Replacing the long-range repulsion in a C₁₂H₁₂ non-Kekulé diradical with one hexagon by a short-range lower bound

The molecule is C₁₂H₁₂, with the SMILES [CH2]C(=C)c1cc(C=C)ccc1[CH2]. Its 12 carbons, numbered in that order, have one π orbital each, and the 12 bonds are 1–2–3, 4–5–6–7–8, 9–10–11–12, 2–4, 4–11 and 6–9. The Hamiltonian is H = −t Σ hᵢⱼ + U Σ nᵢ↑nᵢ↓ + Σ Vᵢⱼ(nᵢ − 1)(nⱼ − 1), where hᵢⱼ = Σσ (c†ᵢσ cⱼσ + h.c.) hops along a bond. Here t = 2.4 eV and U = 8 eV. The geometry is idealized as flat, with bonds of 1.4 Å, regular rings, radial bonds from the rings and 120° angles in the chains; 1–2–4–5 and 5–6–7–8 are trans. The last sum has each pair of atoms once. At r Å apart, Vᵢⱼ is the screened form U/(2√(1 + 0.6117r²)) rounded to 0.01 eV, which at the shortest distances gives 2.70 eV at 1.40 Å, 1.87 eV at 2.42 Å and 1.66 eV at 2.80 Å.

E₀ is the lowest energy of this finite Pariser–Parr–Pople model with 12 π electrons. How much of the repulsion can a short-range model keep, while staying below it as an operator?

Bounds are rounded outwards (lower ones down, upper ones up), and the uniform repulsion W is rounded down. Errors come from the printed numbers.

Up to one-body terms the repulsion is ½Σᵢⱼ Vᵢⱼnᵢnⱼ, with Vᵢᵢ = U. Some of its rows are:
atom 1: 8.00, 2.70, 1.87, 1.87, 1.31, 1.02, 0.82, 0.69, 0.98, 1.16, 1.66, 1.87
atom 2: 2.70, 8.00, 2.70, 2.70, 1.87, 1.31, 1.02, 0.82, 1.16, 1.31, 1.87, 1.66
atom 3: 1.87, 2.70, 8.00, 1.87, 1.66, 1.16, 0.98, 0.78, 0.98, 1.02, 1.31, 1.16
atom 4: 1.87, 2.70, 1.87, 8.00, 2.70, 1.87, 1.31, 1.02, 1.66, 1.87, 2.70, 1.87
atom 5: 1.31, 1.87, 1.66, 2.70, 8.00, 2.70, 1.87, 1.31, 1.87, 1.66, 1.87, 1.31
atom 6: 1.02, 1.31, 1.16, 1.87, 2.70, 8.00, 2.70, 1.87, 2.70, 1.87, 1.66, 1.16

Put xᵢ = nᵢ − 1, so that Σxᵢ = 0; all eigenvalues below are on such neutral vectors. If V − W is positive semidefinite on them, dropping ½x·(V − W)x can only lower the energy. This is Onsager's argument, and it leaves the repulsion W and a one-body potential. The simpler model's ground state, tried in the full H, also gives an upper bound. A uniform on-site W can be as large as V's least eigenvalue, 4.582 eV, whose charge pattern is (0.08, −0.32, 0.12, 0.51, −0.34, 0.37, −0.15, 0.06, −0.28, 0.27, −0.43, 0.11). With W = 4.58 eV, the dropped term's mean in H's numerical ground state is spread over V's eigenvectors as follows.

eigenvalue v | ⟨x²⟩ along it | ½(v − 4.58)⟨x²⟩
4.582 | 0.6060 | 0.001
4.749 | 0.5175 | 0.044
4.867 | 0.4879 | 0.070
5.148 | 0.4478 | 0.127
5.225 | 0.4649 | 0.150
5.738 | 0.2917 | 0.169
6.033 | 0.2490 | 0.181
6.540 | 0.1802 | 0.177
7.347 | 0.1657 | 0.229
8.750 | 0.0898 | 0.187
10.938 | 0.0652 | 0.207

A small semidefinite program then chooses, for each of three ranges, a W that is positive semidefinite on neutral vectors and makes that mean nearly least, and V − W ⪰ 0 is checked exactly after rounding. The longest-ranged W is not shown. The table has each entry where some W isn't 0.

atom or pair | V | W on-site | W up to one bond
1 | 8.00 | 5.50 | 5.58
2 | 8.00 | 4.24 | 5.50
3 | 8.00 | 5.83 | 5.73
4 | 8.00 | 4.58 | 5.55
5 | 8.00 | 4.72 | 5.39
6 | 8.00 | 4.41 | 5.17
7 | 8.00 | 4.46 | 5.96
8 | 8.00 | 5.80 | 6.40
9 | 8.00 | 4.39 | 5.64
10 | 8.00 | 5.13 | 5.76
11 | 8.00 | 4.23 | 5.18
12 | 8.00 | 5.58 | 5.45
1–2 | 2.70 | 0 | 0.53
2–3 | 2.70 | 0 | 0.49
2–4 | 2.70 | 0 | 0.47
4–5 | 2.70 | 0 | 0.51
4–11 | 2.70 | 0 | 0.44
5–6 | 2.70 | 0 | 0.36
6–7 | 2.70 | 0 | 0.45
6–9 | 2.70 | 0 | 0.33
7–8 | 2.70 | 0 | 1.02
9–10 | 2.70 | 0 | 0.69
10–11 | 2.70 | 0 | 0.41
11–12 | 2.70 | 0 | 0.32

Each interacting model's energy is certified by Barta's inequality in Lieb's cone of spin-reflection-positive states, in about 7.0 s. The best determinant found, with Sᶻ = 1, gives −20.207 eV, which is 1.885 eV above the last row's upper bound. Errors are measured from that bound, as shares of this correlation energy.

W | largest eigenvalue of V − W | dropped term's mean in H's state | Σ⟨nᵢ↑nᵢ↓⟩ in the simpler model | E₀ ≥ | E₀ ≤ | lower bound's error
none (Hartree) | 10.94 | 9.707 | degenerate | −34.587 | – | 663%
uniform on-site | 6.36 | 1.542 | 1.95 | −23.753 | −21.960 | 88%
on-site | 6.07 | 1.178 | 1.89 | −23.353 | −22.001 | 67%
up to one bond | 4.37 | 0.589 | 1.84 | −22.707 | −22.065 | 33%
up to two bonds | 3.14 | 0.312 | 1.82 | −22.415 | −22.082 | 17%
all of V | 0.00 | 0.000 | 1.78 | −22.093 | −22.092 | –

Cutting V off in the fluctuations x, while keeping the one-body potential, isn't safe. Taking U alone or U and the bonds' Vᵢⱼ as W leaves least eigenvalues of −3.42 and −4.06 eV in V − W, and gives energies of about −18.084 and −21.891 eV, both above E₀.